A lower bound on the ³S° energy of Re⁶⁹⁺, starting from three moments of the distance between electrons

In Re⁶⁹⁺, N = 6 electrons move around a fixed nucleus of charge Z = 75. In atomic units their nonrelativistic Hamiltonian is H = Σ h_i + Σ 1/r_ij, with h = −½∇² − Z/r and the second sum over the 15 pairs. We bound E, the lowest energy with total spin S = 1, orbital angular momentum L = 0 and odd parity, in the continuum and not just in a basis set. H conserves those and the z components of S and L, so we fix them all. States and levels of H always mean those of this sector. Working is shown rounded, but the final bounds have been verified in interval arithmetic from the exact integrals. Bounds on E are rounded outwards, and the windows between them come from the printed numbers. Some other working uses unrounded values, so its last digits may not match, and a number printed as zero may only be small.

Shells and pairs
The levels of h are −Z²/2n², which is −2812.5 for the K shell (1s) and −703.125 for the L shell (2s and 2p). Call everything orthogonal to them external, or X. There h ≥ −Z²/18 = −312.5. The lowest occupation of the shells is K²L⁴, with a one-electron energy of −(3/2)Z² = −8437.5. Its only ³S° term comes from the configuration 1s² 2s 2p³.

The mean of any function of r₁₂ in a pair state is a combination of the direct and exchange radial integrals F^k and G^k of its k-th Legendre component. For Z = 1 these are:
integral | r₁₂ | 1/r₁₂ | 1/r₁₂²
F⁰(1s,1s) | 35/16 | 5/8 | 2/3
F⁰(1s,2s) | 1007/162 | 17/81 | 0.09007
G⁰(1s,2s) | −896/19683 | 16/729 | 512/10935
F⁰(1s,2p) | 2549/486 | 59/243 | 0.08833
G¹(1s,2p) | −896/2187 | 112/2187 | 256/3645
F⁰(2s,2s) | 2167/256 | 77/512 | 4/105
F⁰(2s,2p) | 2001/256 | 83/512 | 17/420
G¹(2s,2p) | −837/256 | 45/512 | 3/56
F⁰(2p,2p) | 1815/256 | 93/512 | 11/210
F²(2p,2p) | −165/256 | 45/512 | 2/21

They scale as 1/Z, Z and Z². Here are the pair states at Z = 75, with the mean number of pairs that the ³S° term has in each.
pair | number | integrals | ⟨r₁₂⟩ | ⟨1/r₁₂⟩ | ⟨1/r₁₂²⟩
1s² ¹S | 1 | F⁰ | 0.02917 | 46.88 | 3750
1s2s ¹S | 1/2 | F⁰ + G⁰ | 0.08227 | 17.39 | 770.0
1s2s ³S | 3/2 | F⁰ − G⁰ | 0.08349 | 14.09 | 243.3
1s2p ¹P° | 3/2 | F⁰ + (1/3)G¹ | 0.06811 | 19.49 | 628.5
1s2p ³P° | 9/2 | F⁰ − (1/3)G¹ | 0.07175 | 16.93 | 365.2
2s² ¹S | 0 | F⁰ | 0.1129 | 11.28 | 214.3
2s2p ¹P° | 2 | F⁰ + (1/3)G¹ | 0.08969 | 14.36 | 328.1
2s2p ³P° | 1 | F⁰ − (1/3)G¹ | 0.1187 | 9.961 | 127.2
2p² ¹S | 0 | F⁰ + (2/5)F² | 0.09109 | 16.26 | 508.9
2p² ³P | 3 | F⁰ − (1/5)F² | 0.09625 | 12.30 | 187.5
2p² ¹D | 0 | F⁰ + (1/25)F² | 0.09419 | 13.89 | 316.1
The pairs 2s² ¹S and 2p² ¹S have the same symmetry. The element between them, −G¹(2s,2p)/√3, is 0.02517 for r₁₂ and −3.806 for 1/r₁₂.

The upper bound
Summed over the pairs, the repulsion is 46.88 + (1/2)·17.39 + (3/2)·14.09 + (3/2)·19.49 + (9/2)·16.93 + 2·14.36 + 9.961 + 3·12.30 = 257.7, so the hydrogenic state has the energy −8179.8. With Z − q in place of Z in its orbitals, it has −(3/2)(Z² − q²) + 3.436(Z − q). That is least at q = 1.15, and gives E ≤ −8181.7. Hydrogenic orbitals with the separate charges 74.6 for 1s, 73.3 for 2s and 72.5 for 2p, made orthogonal in order of n, give E ≤ −8183.0.

A first lower bound
Bazley's inequality says that 1/r₁₂ ≥ Π(Π r₁₂ Π)⁻¹Π for any projector Π on pair states. For each pair we may choose Π according to where the other electrons are, since that commutes with everything that acts on the pair. Take Π to project on the KK, KL or LL pair states, whichever makes the number of K electrons 2. The resulting Hamiltonian conserves the occupation of the shells. With two K electrons, each pair within the K and L shells keeps a repulsion of 1/⟨r₁₂⟩. The exception is 2s² ¹S with 2p² ¹S, whose 2 × 2 matrix has to be inverted. That gives them 9.442 and 11.70, with −2.609 between them. All other pairs keep nothing.

In K²L⁴ the repulsion kept is 34.29 + (1/2)·12.15 + (3/2)·11.98 + (3/2)·14.68 + (9/2)·13.94 + 2·11.15 + 8.421 + 3·10.39 = 205.0, which gives an energy of −8232.5. In K²L³X, the K and L electrons must have spin 1/2 or 3/2. Of such terms, 1s² 2s² 2p with 1s² 2p³ ²P° keeps the least repulsion, 34.29 + 12.15 + 3·11.98 + (1/2)·14.68 + (3/2)·13.94 + 9.442 + (1/2)·11.15 + (3/2)·8.421 = 138.3 in 1s² 2s² 2p, likewise 151.3 in 1s² 2p³, and −2.1 between them. The lower eigenvalue of that matrix is 137.9. In the same way, each other occupation that occurs in the sector has a floor under its energy.
occupation | one-electron energy ≥ | lowest term | repulsion kept | floor
K²L³X | −8046.9 | 1s² 2s² 2p with 1s² 2p³ ²P° | 137.9 | −7908.9
K²L²X² | −7656.2 | 1s² 2s² with 1s² 2p² ¹S | 91.2 | −7565.0
KL⁵ | −6328.1 | – | 0 | −6328.1
KL⁴X | −5937.5 | – | 0 | −5937.5
KL³X² | −5546.9 | – | 0 | −5546.9
L⁵X | −3828.1 | – | 0 | −3828.1
L⁴X² | −3437.5 | – | 0 | −3437.5
Of the remaining occupations that symmetry doesn't rule out, K²LX³ has the lowest floor, −7207.3.
Every floor is higher, so E ≥ −8232.6.

Spending the spare energy
The other occupations have energy to spare, and we can trade it for more repulsion in the lowest one. Write V = 1/r₁₂, W = Π(Π r₁₂ Π)⁻¹Π and Q = 1 − Π. Bazley's inequality loses Δ = ΠVΠ − W. For any operator Y, expanding (1 − r₁₂Y)†V(1 − r₁₂Y) ≥ 0 gives V ≥ Y + Y† − Y†r₁₂Y. With Y = (1 − τ)W + τVΠ, that is V ≥ ΠVΠ − (1 − τ)²Δ + τ(QVΠ + ΠVQ). The last term takes the pair out of Π, and we remove it by completing a square with any κ > 0:
V ≥ ΠVΠ − (1 − τ)²Δ − τ²σ²/κ − κQ, where σ² = ΠV²Π − (ΠVΠ)².
The best τ is Δκ/(Δκ + σ²), which recovers τΔ. In return, a pair that is outside Π now attracts with strength κ. We use this only where the other electrons' shells are those of K²L⁴ less a pair in Π, with its own κ and τ for KK, KL and LL pairs, and keep Bazley's inequality elsewhere.

For example, 1s2p ³P° has Δ = 16.93 − 1/0.07175 = 2.99 and σ² = 365.2 − 16.93² = 78.6. For small κ a class of pairs recovers about κΔ²/σ². Q can be divided as well. Let a pair with both electrons external pay κ′ in place of κ. If σ′² is the share of σ² that comes from such states, then σ²/κ becomes (σ² − σ′²)/κ + σ′²/κ′. Finding σ′² takes further exact integrals, beyond the three moments. Summed over the pairs:
pairs | Δ | σ² | σ′² | Δ²/σ²
KK | 12.6 | 1553 | 1078 | 0.10
KL | 26.5 | 1027 | 381 | 0.68
LL | 13.7 | 380 | 214 | 0.49

Each other occupation pays for every pair whose removal leaves the same shells as removing a pair from K²L⁴. Its spare energy, the height of its floor above −8232.5, has to cover both that payment and the gain in the bound.
occupation | spare energy | payment
K²L³X | 323.6 | 2κ_KL + 3κ_LL
K²L²X² | 667.5 | κ′_LL
KL⁵ | 1904 | 5κ_KK + 10κ_KL
KL⁴X | 2295 | κ_KK + 4κ_KL
KL³X² | 2686 | κ′_KL
L⁵X | 4404 | 5κ_KK
L⁴X² | 4795 | κ′_KK

The occupation with the least to spare for each payment is K²L³X. A unit of its spare energy buys at first 0.68/2 = 0.34 from KL pairs or 0.49/3 = 0.16 from LL pairs, if κ′ = κ. It pays nothing for KK pairs, so only the other occupations limit κ_KK. We optimize the prices in several forms, to two digits, and note which occupation has the least left over.
form | κ_KK | κ_KL | κ_LL | κ′_KK | κ′_KL | κ′_LL | least left over | gain
all equal | 58 | 58 | 58 | 58 | 58 | 58 | K²L³X | 29.1
only KK pairs | 370 | 0 | 0 | 370 | 0 | 0 | KL⁵ | 9.4
only KK and KL pairs | 150 | 110 | 0 | 150 | 110 | 0 | KL⁵ | 26.5
only KK and LL pairs | 370 | 0 | 100 | 370 | 0 | 100 | K²L³X | 20.2
κ′ = κ in each class | 210 | 78 | 44 | 210 | 78 | 44 | K²L³X | 34.0
all free | 200 | 82 | 39 | 4700 | 2600 | 620 | K²L³X | 41.0

The proof
KK pairs: σ²/κ is 475/200 + 1078/4700 = 2.60, so take τ = 0.83 ≈ 12.6/(12.6 + 2.60). The loss is 0.17²·12.6 + 0.83²·2.60 = 2.16.
KL pairs: σ²/κ is 646/82 + 381/2600 = 8.03, so take τ = 0.77 ≈ 26.5/(26.5 + 8.03). The loss is 0.23²·26.5 + 0.77²·8.03 = 6.16.
LL pairs: σ²/κ is 166/39 + 214/620 = 4.61, so take τ = 0.75 ≈ 13.7/(13.7 + 4.61). The loss is 0.25²·13.7 + 0.75²·4.61 = 3.45.
So K²L⁴ keeps a repulsion of 257.7 − 11.8 = 245.9, for an energy of −8191.6. After paying, the lowest other floors are −7908.9 − 2·82 − 3·39 = −8189.9 for K²L³X, −7565.0 − 620 = −8185.0 for K²L²X² and −6328.1 − 5·200 − 10·82 = −8148.1 for KL⁵.

Result
−8191.6 ≤ E ≤ −8183.0. The window of 8.6 is 3.3% of the hydrogenic state's repulsion, where Bazley's inequality alone left 49.6. For comparison, we try the hydrogenic states of eight other terms, each at its best q. Two come out at least 0.1 below our window, and the higher of those is 1s² 2s² 2p² with 1s² 2p⁴ ¹D. It has a repulsion of 3.280Z, so with q = 1.09 its energy is at most −8193.2. That proves that the lowest ³S° state lies at least 1.6 above the lowest ¹D state.